Anticommutation bounds for Ising bonds with mixed axes on a strip of 3 edge-sharing triangles

With Pauli matrices X, Y, Z on 5 sites, H is the sum of
XᵢXⱼ on i–j = 1–2, 4–5
2ZᵢZⱼ on i–j = 1–3, 2–3, 2–4, 3–4, 3–5
Bound its lowest eigenvalue E₀.

Bounds, including those on the stars' eigenvalues, are rounded outwards (lower ones down, upper ones up). Percentages come from the printed bounds.

The 7 terms alone give E₀ ≥ −2×1 − 5×2 = −12. If strings P anticommute in pairs, (Σ cP)² = Σ c². Split H into such groups, and add up their minima:
  X₁X₂ + 2Z₁Z₃ ≥ −√5
  X₄X₅ + 2Z₃Z₄ ≥ −√5
  2Z₂Z₃ ≥ −2
  2Z₂Z₄ ≥ −2
  2Z₃Z₅ ≥ −2
So E₀ ≥ −2×√5 − 3×2 ≥ −10.473.

Halving some terms between two groups does better:
  0.5X₁X₂ + 2Z₁Z₃ ≥ −√4.25
  0.5X₁X₂ + 2Z₂Z₃ ≥ −√4.25
  0.5X₄X₅ + 2Z₂Z₄ ≥ −√4.25
  0.5X₄X₅ + 2Z₃Z₄ ≥ −√4.25
  2Z₃Z₅ ≥ −2
So E₀ ≥ −4×√4.25 − 2 ≥ −10.247.

Or split H into stars, each with half of each of one site's bonds. Their lowest eigenvalues are at least −1.119 for {1,5}, −2.062 for {2,4} and −4 for {3}, so E₀ ≥ −10.362.

From above, take a stabilizer state with Z₁Z₃ = Z₂Z₃ = Z₃Z₄ = Z₃Z₅ = −1. Then Z₂Z₄ = Z₂Z₃·Z₃Z₄ = +1 (frustrated). The other 2 terms average 0, as each anticommutes with one of these (X₁X₂ with Z₁Z₃, X₄X₅ with Z₃Z₄). So E₀ ≤ −4×2 + 2 = −6.

Diagonalization certifies −6.46090 ≤ E₀ ≤ −6.46089. Relative to that upper bound, the groups are 59% off, the stars 60% and the stabilizer state 7.1%. A moment bound minimizes ⟨H⟩ requiring only ⟨O†O⟩ ≥ 0, for O in the span of 1 and:
  the 15 single Paulis (8 moments after symmetry): E₀ ≥ −9.001, 39% off
  the 7 terms, knowing only which anticommute (Lovász): E₀ ≥ −10.199, 58% off
  the terms, with their true products (11 moments): E₀ ≥ −6.473, 0.19% off
  + all strings on a site or bond (23 moments): E₀ ≥ −6.4655, 0.071% off
  + products of touching terms (23 moments): E₀ ≥ −6.46090, <0.001% off
  + products of any two terms (23 moments): E₀ ≥ −6.46090, <0.001% off

Uncertified means of each type of term:
term | Lovász | last relaxation | a ground state
XX | −0.196 | −0.428 | −0.428
ZZ | −0.981 | −0.561 | −0.561